Covering a molecule with small reduced density matrices: 12 electrons in 8 orbitals of acrylic acid with its C3–O5–H9 angle at 180°

Acrylic acid (C₃H₄O₂, SMILES C=CC(=O)O, with its heavy atoms numbered from the left), with its C3–O5–H9 angle set to 180°. It lies in the xy plane. Bond lengths in Å: C3–O5 1.34; O5–H9 0.97. We keep 12 electrons in 8 atom-centred combinations of RHF/6-31G orbitals, and freeze the other 26. They are 1 = sp(C3→O5), 2 = sp(O5→C3), 3 = s(O5), 4 = s(H9), 5 = sp(O4), 6 = p(O5), 7 = pz(O5), 8 = p(O4).

H = Σ h_pq E_pq + ½ Σ (pq|rs)(E_pq E_rs − δ_qr E_ps), where E_pq = a_p†a_q + b_p†b_q, and a and b annihilate up and down electrons. Our bounds are for this finite model, defined by these rounded integrals, with h_pq = h_qp, (pq|rs) = (qp|rs) = (rs|pq) and all others zero. Repulsion integrals under 8 were replaced by their mean field. All energies are in millihartree.
h11 = −4772, h22 = −6751, h33 = −6678, h44 = −3917, h55 = −4728, h66 = −6005, h77 = −5905, h88 = −4498, h12 = −492, h13 = −256, h14 = −104, h15 = 42, h16 = 50, h18 = 64, h23 = −119, h24 = −177, h25 = −1, h26 = 25, h28 = 32, h34 = −437, h35 = 4, h36 = 25, h38 = −11, h45 = −1, h46 = −5, h48 = −6, h56 = −15, h58 = 84, h68 = −23
(11|11) = 798, (11|22) = 565, (11|33) = 394, (11|44) = 250, (11|55) = 317, (11|66) = 433, (11|77) = 442, (11|88) = 362, (22|22) = 1101, (22|33) = 794, (22|44) = 405, (22|55) = 231, (22|66) = 786, (22|77) = 761, (22|88) = 260, (33|33) = 1012, (33|44) = 530, (33|55) = 195, (33|66) = 782, (33|77) = 749, (33|88) = 216, (44|44) = 775, (44|55) = 153, (44|66) = 421, (44|77) = 408, (44|88) = 165, (55|55) = 876, (55|66) = 211, (55|77) = 217, (55|88) = 732, (66|66) = 761, (66|77) = 662, (66|88) = 236, (77|77) = 709, (77|88) = 240, (88|88) = 782
(12|12) = 17, (13|13) = 11, (16|16) = 8, (17|17) = 14, (23|23) = 61, (24|24) = 21, (26|26) = 71, (27|27) = 68, (34|34) = 11, (36|36) = 130, (37|37) = 120, (58|58) = 113, (67|67) = 36
(11|12) = 25, (11|13) = −43, (11|14) = −15, (11|18) = 18, (11|23) = 32, (11|24) = 39, (22|13) = 17, (22|14) = −12, (22|18) = 17, (22|23) = 38, (22|24) = 91, (22|25) = −9, (22|28) = −13, (22|56) = 8, (22|58) = −11, (33|12) = −34, (33|13) = 61, (33|14) = −10, (33|18) = 9, (33|23) = −92, (33|24) = 27, (33|28) = −8, (33|34) = −9, (33|58) = −10, (44|12) = −10, (44|13) = 30, (44|14) = −11, (44|23) = −58, (44|24) = −47, (44|34) = 9, (44|58) = −8, (55|13) = −13, (55|16) = −10, (55|18) = 12, (55|23) = 10, (55|24) = 9, (55|26) = −8, (55|28) = −13, (55|36) = −9, (55|56) = −10, (66|12) = −11, (66|13) = 30, (66|18) = 9, (66|24) = 42, (66|28) = −8, (66|58) = −12, (77|12) = −9, (77|13) = 26, (77|18) = 10, (77|24) = 41, (77|58) = −10, (88|13) = −16, (88|16) = −13, (88|23) = 12, (88|24) = 11, (88|26) = −10, (88|28) = −12, (88|36) = −10
(12|23) = 11, (13|23) = −17, (15|58) = 8, (16|36) = 13, (17|27) = 10, (17|37) = 14, (23|24) = 13, (26|36) = 49, (27|37) = 46, (36|46) = 10, (37|47) = 9

We want to raise a lower bound on the energy E of the lowest singlet by treating small clusters of orbitals exactly. Which clusters should they be, and how much does it matter that they agree where they overlap? The variational 2-RDM (two-electron reduced density matrix) lower bound, or bootstrap, is a semidefinite program. Its unknowns are the one- and two-body moments (expectation values), and it minimizes ⟨H⟩ under conditions that the true state meets. The moments that it finds, the minimizer, need not be those of any state. They can be taken real, and averaged over spin rotations and the changes of orbitals' signs that leave H unchanged. We start with the sum rules ⟨N⟩ = 12, ⟨E_pq N⟩ = 12⟨E_pq⟩ and ⟨S²⟩ = 0, and with ⟨O†O⟩ ≥ 0 for every O that removes two electrons (the P condition), adds two (Q) or moves one (G). At each step we try several further conditions, and keep the cheapest that gains at least nine tenths as much as the best.

For orbital 1, say, n1 = E11, m1 = 2 − n1, q1 = n1 − 1, S1 is its spin, and z1 and s1 project on zero and single occupation. A configuration lists the number of electrons in each orbital. The upper bound comes from a trial state, here the lowest singlet eigenvector, at −38658.455. Its main configurations, with their weights rounded down, are 11202222 21.7%, 11112222 18.9%, 02202222 16.2%, 02112222 15.7%, 20202222 3.7%, 20112222 3.0%. Numbers are computed in floating point unless they are called proved. Proved bounds are rounded outwards. Unproved energies and gains can be off by 1 in their last digit, as we round them so that they add up. Working uses the printed numbers, an expectation value given without working uses the unrounded moments, and a 0 may be a small number rounded.

Step 1. P, Q and G give −38659.504, which leaves a gap of 1.049. We show a few of the moments, rounded, in units of 10⁻⁴. We mostly pick ones that differ a lot from the trial state's, or that a test below depends on.
moment | meaning | trial state | minimizer
S1·S3 | spin correlation of sp(C3→O5) and s(O5) | −117 | −77
S1·S4 | spin correlation of sp(C3→O5) and s(H9) | −55 | −94
S2·S3 | spin correlation of sp(O5→C3) and s(O5) | −4 | −43
S2·S4 | spin correlation of sp(O5→C3) and s(H9) | −350 | −317
S4·S8 | spin correlation of s(H9) and p(O4) | −54 | −58
E32 | an electron from sp(O5→C3) to s(O5) | 618 | 631
E42 | an electron from sp(O5→C3) to s(H9) | −2820 | −2830
Against the trial state, the minimizer changes the terms of H that move no electrons by −0.05. Among the others, it saves most on moving an electron from sp(O5→C3) to s(O5) (−0.94), then an electron from sp(O5→C3) to s(H9) (−0.41).

Erdahl's T1 condition is ⟨O†O + OO†⟩ ≥ 0 for any sum O of products of three annihilators. The three-body terms cancel. T2 is like T1, but for products of a creator followed by two annihilators. The negative eigenvalues of the whole T1 matrix, over spin orbitals, add up to −80 in those units, with most weight on products of the orbitals 124 (10%), 112 (9%), 123 (8%) and 234 (8%). Those of T2 add up to −709, led by 4†12 (4%), 3†12 (3%), 1†34 (3%) and 1†24 (3%).

We can ask that a few orbitals have a positive reduced density matrix, with only the electron numbers and spins that the other orbitals can complete. Its higher moments are new unknowns, shared with any other condition on those orbitals.
A condition's cost is its number of Lagrange multipliers: one for an equation or inequality, and r(r + 1)/2 for each spin block with r rows, which makes 6304 for P, Q and G. Its least eigenvalue is that of its matrix at the current minimizer, in the moments' units, with a row for each distinct product of operators. Its gain is the rise in the bound when we add it and solve again. A density matrix has a row for each allowed state. Higher moments are chosen to make the least eigenvalue as large as possible, even where kept conditions share them.
We rank the small sets of orbitals by an estimate of their gain, and try the leading ones and a few others. Once we have kept two sets of four orbitals, we rank only sets of three, and try a set of four only if a test points to it or it was a runner-up in the last step.
condition | cost | least eigenvalue | gain
density matrix of {1,2,4} | 91 | −0.68 | 0.289
density matrix of {1,2,7} | 91 | −0.08 | 0.007
density matrix of {1,3,4} | 91 | −0.35 | 0.275
density matrix of {2,3,4} | 91 | −0.39 | 0.255
density matrix of {1,2,3,4} | 507 | −0.84 | 0.870
density matrix of {1,2,4,8} | 507 | −0.64 | 0.484
We keep the density matrix of {1,2,3,4}, and the gap falls to 0.179.

T2′ extends T2 by letting each of its two squares add its own single annihilators, on any of the same orbitals, to O. Braces limit O to some orbitals. Doublet or quartet limits O to that spin. An independent density matrix keeps its higher moments to itself, which matters only if it has two or more orbitals in common with another.
How much of that density matrix was needed? Each of these follows from it, and is tried in its place.
condition | cost | least eigenvalue | gain | part of its gain
T1 on {1,2,3,4} | 220 | −5.6 | 0.170 | 20%
quartet T2 on {1,2,3,4} | 300 | −6.4 | 0.449 | 52%
density matrices of {1,2,3}, {1,2,4}, {1,3,4} and {2,3,4} | 364 | −0.73 | 0.643 | 74%
independent density matrices of {1,2,3}, {1,2,4}, {1,3,4} and {2,3,4} | 364 | – | 0.570 | 66%
T2′ on {1,2,3,4} | 2928 | −14 | 0.670 | 77%
T1 on {1,2,3,4} plus T2′ on {1,2,3,4} | 3148 | – | 0.670 | 77%

Step 2. The unit is now 10⁻⁶.
moment | meaning | trial state | minimizer
z7 | pz(O5) empty | 384 | 408
m6m8 | holes in p(O5) times holes in p(O4) | 39 | 371
S2·S7 | spin correlation of sp(O5→C3) and pz(O5) | 0 | 17
S4·S8 | spin correlation of s(H9) and p(O4) | −5391 | −5741
E18 | an electron from p(O4) to sp(C3→O5) | −342991 | −343368

To find the numbered tests, we scan thousands of simple inequalities at the minimizer, and pick a few that it breaks, favouring short ones with a large estimated gain.

(1) An odd number of electrons in sp(O5→C3) leaves a net spin. With Y = q2 and T = S2 − 2 S7, Y + 2Tz is odd, so its square is at least 1, and averaging over rotations gives 3Y² + 4T² ≥ 3.
⟨Y²⟩ = ⟨1 − s2⟩ = 1000000 − 505197 = 494803
⟨T²⟩ = ⟨¾ s2 + 3 s7 − 4 S2·S7⟩ = ¾(505197) + 3(4) − 4(17) ≈ 378842
⟨3Y² + 4T² − 3⟩ = 3(494803) + 4(378842) − 3000000 = −223, which is impossible. The trial state gives 0.

(2) The spin of pz(O5) can't pair fully with s(H9) and p(O4) at once. They have spin j ≤ 1, and its product with a spin ½ is at least −(j + 1)/2. So S7·(S4 + S8) ≥ −s7.
⟨s7 + S4·S7 + S7·S8⟩ = 4 + (−16) + (−6) = −18, which is impossible. The trial state gives 0.

condition | cost | least eigenvalue | gain if independent | gain
density matrix of {2,7} | 15 | −7.8 | – | 0.001
density matrix of {1,2,6} | 91 | −6.4 | 0.006 | 0.007
density matrix of {1,2,7} | 91 | −4.4 | 0.005 | 0.005
density matrix of {2,6,7} | 91 | −2.4 | – | 0.005
density matrix of {4,7,8} | 91 | −1.5 | – | 0.001
density matrix of {1,2,4,8} | 507 | −10 | 0.051 | 0.071
density matrix of {1,2,6,7} | 507 | −3.1 | 0.018 | 0.018
density matrix of {1,2,6,8} | 507 | −6.2 | 0.017 | 0.020
We keep the density matrix of {1,2,4,8}, and the gap falls to 0.108.

Step 3.
moment | meaning | trial state | minimizer
z7 | pz(O5) empty | 384 | 398
S2·S7 | spin correlation of sp(O5→C3) and pz(O5) | 0 | 7
S4·S5 | spin correlation of s(H9) and sp(O4) | −36 | −68
S4·S8 | spin correlation of s(H9) and p(O4) | −5391 | −5524
E32 | an electron from sp(O5→C3) to s(O5) | 61839 | 61921

The negative eigenvalues of T1 add up to −361, led by 112 (11%), 344 (9%), 116 (8%) and 118 (7%). Those of T2 add up to −5945, led by 1†24 (2%), 6†18 (2%), 6†48 (2%) and 8†34 (2%).

(3) The spin of sp(O5→C3) can couple to pz(O5) only while that holds one electron, and S2·S7 is −¾ in a singlet and ¼ in a triplet. So S2·S7 ≤ ¼ s7.
⟨¼ s7 − S2·S7⟩ = ¼(2) − 7 = −6.5, which is impossible. The trial state gives 0.

condition | cost | least eigenvalue | gain if independent | gain
density matrix of {2,7} | 15 | −3.0 | – | 0.001
density matrix of {1,2,6} | 91 | −1.6 | 0.002 | 0.002
density matrix of {1,2,7} | 91 | −1.4 | 0.001 | 0.001
density matrix of {2,4,7} | 91 | −0.92 | 0.001 | 0.001
density matrix of {4,5,7} | 91 | −0.65 | – | 0.000
density matrix of {1,2,6,7} | 507 | −0.78 | 0.005 | 0.005
density matrix of {1,2,6,8} | 507 | −1.3 | 0.005 | 0.007
We keep the density matrix of {1,2,6,8}, and the gap falls to 0.101.

Step 4.
moment | meaning | trial state | minimizer
z7 | pz(O5) empty | 384 | 398
q4m6 | excess electrons in s(H9) times holes in p(O5) | −105 | −215
S2·S7 | spin correlation of sp(O5→C3) and pz(O5) | 0 | 7
S4·S5 | spin correlation of s(H9) and sp(O4) | −36 | −70
E32 | an electron from sp(O5→C3) to s(O5) | 61839 | 61911
Against the trial state, the minimizer changes the terms of H that move no electrons by −0.045. Among the others, it saves most on moving an electron from sp(O5→C3) to s(O5) (−0.052), then a pair from p(O5) to sp(O5→C3) (−0.045), then an electron from p(O4) to sp(C3→O5) (−0.035).

(4) W = S1·S7 − 2 S2·S7 vanishes unless pz(O5) has an unpaired electron. If only orbital 1 has one too, W ≥ −¾, and if only 2 has, W ≥ −½. If both have, W is −¼ in the quartet and ¼ ± ½√7 in the doublets. So, rounding down, W ≥ −(9/8) s7.
⟨(9/8) s7 + S1·S7 − 2 S2·S7⟩ = (9/8)(2) + (−4) − 2(7) = −15.75, which is impossible. The trial state gives 0.

condition | cost | least eigenvalue | gain if independent | gain
density matrix of {1,2,7} | 91 | −1.2 | 0.001 | 0.001
density matrix of {1,3,6} | 91 | −0.87 | 0.003 | 0.010
density matrix of {2,6,7} | 91 | −1.0 | 0.001 | 0.001
density matrix of {2,7,8} | 91 | −1.2 | 0.001 | 0.001
density matrix of {1,2,6,7} | 507 | −0.60 | 0.002 | 0.002
We keep the density matrix of {1,3,6}, and the gap falls to 0.091.

In one more step we solve with 4 conditions, but the one that we would keep narrows the gap by only 4%. We stop without it.

These four additions cost 1612. Leaving out each addition in turn would lose 0.461, 0.059, 0.007 and 0.010. For comparison, P, Q and G would leave 0.311 with all of T1 at a cost of 15792, or 0.003 with all of T2′ at a cost of 164856.

For the conditions that we kept, the Lagrange multipliers write H as a constant plus terms with nonnegative expectation values (a sum-of-squares certificate, too long to print). Rounding them and the trial state, checking in exact arithmetic and rounding the result outwards proves −38658.547 ≤ E ≤ −38658.455.
Evaluating the certificate in the trial state shows where the remaining gap is, rounded so as to add up: 0.018 in P, 0.022 in Q, 0.024 in G, 0.009 in the density matrix of {1,2,3,4}, 0.012 in the density matrix of {1,2,4,8}, 0.004 in the density matrix of {1,2,6,8} and 0.002 in the density matrix of {1,3,6}.